Two-electron density-matrix bounds for propadienone (H₂CCCO), (10e, 10o)

The model geometry is planar Cs, with these bond lengths in Å: C1–C2 1.31; C2–C3 1.27; C3–O 1.17; C1–H1 1.08; C1–H2 1.08. Angles: C3–C2–C1 160°, O–C3–C2 169°, H1–C1–C2 121°, H2–C1–C2 123°. Dihedrals: O–C3–C2–C1 180°, C3–C2–C1–H1 180°. H is the Coulomb Hamiltonian of 10 electrons in the 10 natural orbitals of a ¹A′ CASSCF/cc-pVDZ solution, with 9 inner orbitals (9 a′) kept full. This finite model is defined by its integrals in double precision, and its lower bounds say nothing about the continuum.

Orbitals (Cs labels; main atomic weights):
1 (a′): σ(C2–C3); C2 2p 32%, C3 2p 26%, C3 2s 24%
2 (a′): σ(C1–H1); C1 2p 43%, H1 1s 41%
3 (a″): π(C2–C3, C3–O); O 2p 42%, C3 2p 38%
4 (a′): in-plane π(C2–C3); C2 2p 56%, C3 2p 32%
5 (a″): π(C1–C2); C1 2p 40%, C2 2p 35%
6 (a″): π*(C1–C2, C3–O); C1 2p 44%, C3 2p 21%, O 2p 19%
7 (a′): in-plane π*(C2–C3, C3–O); C3 2p 49%, C2 2p 35%
8 (a″): π*(C–C, C–O); C3 2p 39%, C2 2p 35%
9 (a′): σ*(C1–H1); H1 1s 43%, C1 2p 18%, C1 2s 13%
10 (a′): σ*(C2–C3); C3 2s 30%, C2 2s 23%, C2 2p 15%

The determinant Φ with occupations |2222200000⟩ lies at −189.5458 hartree. E is H's lowest singlet eigenvalue, in millihartree (mEh) from there, and −E will be called the correlation energy. How closely does each positivity condition bound E, and what does it forbid?

Energy bounds are rounded outwards (lower ones down, upper ones up). The gaps and percentages that follow come from the printed numbers, and are rounded down where marked ≥.

⟨H⟩ is linear in the one- and two-electron density matrices (the moments), so its minimum under conditions that every state obeys is a lower bound, here certified in interval arithmetic. The minimizing moments are called the optimum. With annihilators a, occupations n = a†a and their total N, ⟨B†B⟩ ≥ 0 for any linear combination B of monomials aa (D), a†a† (Q) or a†a (G). For aaa (T1) or a†aa (T2), the three-electron terms cancel in ⟨B†B + BB†⟩ ≥ 0. The moments are spin-invariant, and obey the sum rules ⟨X(N − 10)⟩ = ⟨XS_z⟩ = 0 for X = 1 or a†a. So the 10 electrons form 15 singlet and 30 triplet pairs, as do the 10 holes. The 1,358 distinct moments fill blocks of these sizes.
operators | A′ | A″
D, Q, spin 0 | 31 | 24
D, Q, spin 1 | 21 | 24
G, spin 0 | 52 | 48
G, spin 1 | 52 | 48
T1, spin 1/2 | 166 | 164
T1, spin 3/2 | 56 | 64
T2, spin 1/2 | 504 | 496
T2, spin 3/2 | 222 | 228

H couples Φ by V = 109 mEh to a function with occupations |2222020000⟩ that lies Δ = 544 above it, so those two alone reach about Δ/2 − √(V² + Δ²/4) = −21. Full CI (9,772 ¹A′ functions) gives a state Ψ with the leading weights |2222200000⟩ 0.876, |2222020000⟩ 0.037, |2220202000⟩ 0.017, |2212110100⟩ 0.017, |2202220000⟩ 0.0059, |1221201001⟩ 0.0047 and occupations 1.983, 1.981, 1.949, 1.943, 1.886, 0.122, 0.055, 0.044, 0.020, 0.017. Ψ proves E ≤ −140.897 and is numerically exact, so a lower bound's gap to that is its own slack. Among cheaper upper bounds, CISD (183 functions) gives −128.4, CISDT (1,035 functions) gives −130.5 and CISDTQ (3,333 functions) gives −140.43.

In the ladder, Pauli caps each spin orbital at one electron. An eigenvalue is the least value of a condition's mean square over B with coefficients of norm 1, and the last column has those below −10⁻⁵ of the next two conditions, at each optimum.
conditions | E ≥ | gap | gap over −E | seconds | eigenvalues
D | −8522 | 8381.103 | 5948% | 1.1 | Q −4.0, G −20
D+Pauli | −5195 | 5054.103 | 3587% | 1.2 | Q −1.0, G −7.7
DQ | −2013 | 1872.103 | 1329% | 1.2 | G −4.0, T1 −0.50
DG | −176.5 | 35.603 | 25% | 1.2 | Q −0.070, T1 −0.068
DQG | −166.2 | 25.303 | 18% | 1.2 | T1 −0.013, T2 −0.024
DQG+T1 | −149.98 | 9.083 | 6.4% | 3.3 | T2 −0.0080
DQG+T2 | −141.726 | 0.829 | 0.59% | 51 | T1 −0.00021
DQG+T1+T2 | −141.710 | 0.813 | 0.58% | 48 | –

D alone lets orbital 2 [σ(C1–H1)] hold 4.93 electrons, and Pauli closes 40% of the D gap.

The D+Pauli optimum violates Q, for example on orbital 2 [σ(C1–H1)]. For B = a†₂↑a†₂↓, B†B = (1−n₂↑)(1−n₂↓) = 1 − n₂↑ − n₂↓ + n₂↑n₂↓ has the mean 0.008 in Ψ, but −0.944 in that optimum. In all, Q closes 63% of the D+Pauli gap. Imposing this inequality alone gives E ≥ −4739, or 14% of the gain from Q.

The DQ optimum violates G, for example on orbitals 4 [in-plane π(C2–C3)] and 7 [in-plane π*(C2–C3, C3–O)]. For B = a†₄↑a₇↑, B†B = (1−n₄↑)n₇↑ = n₇↑ − n₄↑n₇↑ has the mean 0.026 in Ψ, but −1.174 in that optimum. In all, G closes 99% of the DQ gap. Imposing this inequality alone gives E ≥ −2001, or 0.6% of the gain from G. All of G on these 2 orbitals gives E ≥ −1998, or 0.8% of that gain.

The DG optimum violates Q, for example on orbitals 1 [σ(C2–C3)], 5 [π(C1–C2)] and 6 [π*(C1–C2, C3–O)]. Take B₁ = a†₆↑a†₆↓, B₂ = a†₅↑a†₅↓ and B₃ = a†₁↑a†₁↓.
rounded mean of | Ψ | DG
B₁†B₁ = (1−n₆↑)(1−n₆↓) = 1 − n₆↑ − n₆↓ + n₆↑n₆↓ | 0.925 | 0.898
B₂†B₂ = (1−n₅↑)(1−n₅↓) = 1 − n₅↑ − n₅↓ + n₅↑n₅↓ | 0.044 | 0.044
B₃†B₃ = (1−n₁↑)(1−n₁↓) = 1 − n₁↑ − n₁↓ + n₁↑n₁↓ | 0.003 | 0.005
B₁†B₂ = a₆↓a₆↑a†₅↑a†₅↓ = a†₅↑a†₅↓a₆↓a₆↑ | −0.190 | −0.211
B₁†B₃ = a₆↓a₆↑a†₁↑a†₁↓ = a†₁↑a†₁↓a₆↓a₆↑ | −0.016 | −0.103
B₂†B₃ = a₅↓a₅↑a†₁↑a†₁↓ = a†₁↑a†₁↓a₅↓a₅↑ | 0.004 | 0.000
For B = B₁ + 2B₂ + 2B₃, the last column gives ⟨B†B⟩ = 0.898 + 4×0.044 + 4×0.005 − 4×0.211 − 4×0.103 + 8×0.000 = −0.162, against 0.321 in Ψ. In all, Q closes 29% of the DG gap. Imposing this 3×3 block alone gives E ≥ −175.1, or 14% of the gain from Q. All of Q on these 3 orbitals gives E ≥ −174.8, or 17% of that gain.

The DQG optimum violates T1, for example on orbitals 5 [π(C1–C2)], 6 [π*(C1–C2, C3–O)] and 8 [π*(C–C, C–O)]. For B = a₈↑a₆↑a₅↑ (braces are anticommutators), {B†, B} = n₅↑n₆↑n₈↑ + (1−n₅↑)(1−n₆↑)(1−n₈↑) = 1 − n₅↑ − n₆↑ − n₈↑ + n₅↑n₆↑ + n₅↑n₈↑ + n₆↑n₈↑ has the mean 0.001 in Ψ, but −0.003 in that optimum. In all, T1 closes 64% of the DQG gap. Imposing this inequality alone gives E ≥ −166.0, or 1.2% of the gain from T1. All of T1 on these 3 orbitals gives E ≥ −166.0, or 1.2% of that gain.

The DQG optimum violates T2, for example on orbitals 4 [in-plane π(C2–C3)], 6 [π*(C1–C2, C3–O)], 7 [in-plane π*(C2–C3, C3–O)] and 8 [π*(C–C, C–O)]. Take B₁ = a†₆↑a₇↑a₄↑ and B₂ = a†₈↑a₇↑a₄↑.
rounded mean of | Ψ | DQG
{B₁†, B₁} = n₄↑(1−n₆↑)n₇↑ + (1−n₄↑)n₆↑(1−n₇↑) = n₆↑ − n₄↑n₆↑ + n₄↑n₇↑ − n₆↑n₇↑ | 0.0020 | 0.0002
{B₂†, B₂} = n₄↑n₇↑(1−n₈↑) + (1−n₄↑)(1−n₇↑)n₈↑ | 0.0020 | −0.0006
{B₁†, B₂} = −[n₄↑n₇↑ − (1−n₄↑)(1−n₇↑)]a†₈↑a₆↑ = (1 − n₄↑ − n₇↑)a†₈↑a₆↑ | −0.0002 | −0.0022
The last column's −0.0006 for B₂ is already impossible, and the cross term makes it worse. For B = B₁ + B₂, ⟨B†B + BB†⟩ = 0.0002 − 0.0006 − 2×0.0022 = −0.0048, against 0.0036 in Ψ. In all, T2 closes 97% of the DQG gap. Imposing this 2×2 block alone gains next to nothing. All of T2 on these 4 orbitals gives E ≥ −166.0, or 0.8% of the gain from T2.

T2 closes 91% of the DQG+T1 gap. Its eigenvalue −0.0080 at that optimum belongs to B = 0.53 n₇↑a₄↑ + 0.34 n₇↓a₄↑ − 0.21 n₄↓a₄↑ + 0.19 a†₇↓a₇↑a₄↓ − 0.18 a†₄↓a₇↓a₇↑ + …

The optima's moments, here and above, are uncertified. In this selection, n with no arrow counts both spins, and S is an orbital's spin.
rounded mean of | Ψ | DQG+T1+T2 | DQG+T1 | DQG | DQ
n₁ | 1.983 | 1.982 | 1.981 | 1.977 | 1.000
n₂ | 1.981 | 1.981 | 1.978 | 1.977 | 1.000
n₃ | 1.949 | 1.948 | 1.945 | 1.940 | 1.000
n₄ | 1.943 | 1.942 | 1.929 | 1.925 | 1.000
n₅ | 1.886 | 1.885 | 1.884 | 1.871 | 1.000
n₆ | 0.122 | 0.124 | 0.137 | 0.145 | 1.000
n₇ | 0.055 | 0.057 | 0.060 | 0.068 | 1.000
n₈ | 0.044 | 0.045 | 0.045 | 0.050 | 1.000
n₉ | 0.020 | 0.020 | 0.022 | 0.025 | 1.000
n₁₀ | 0.017 | 0.017 | 0.018 | 0.022 | 1.000
a†₆↑a†₆↓a₅↓a₅↑ | −0.190 | −0.191 | −0.190 | −0.201 | 0.416
a†₇↑a†₇↓a₄↓a₄↑ | −0.137 | −0.137 | −0.141 | −0.137 | −0.016
a†₆↑a†₆↓a₃↓a₃↑ | −0.077 | −0.077 | −0.078 | −0.072 | −0.512
S₆·S₈ | −0.016 | −0.016 | −0.013 | −0.014 | 0.663
S₃·S₅ | −0.012 | −0.012 | −0.010 | −0.007 | 0.407

So −141.710 ≤ E ≤ −140.897. CISD provably holds at least 128.4/166.2 ≥ 77.2% of the correlation energy by DQG, and 128.4/141.710 ≥ 90.6% by DQG+T1+T2.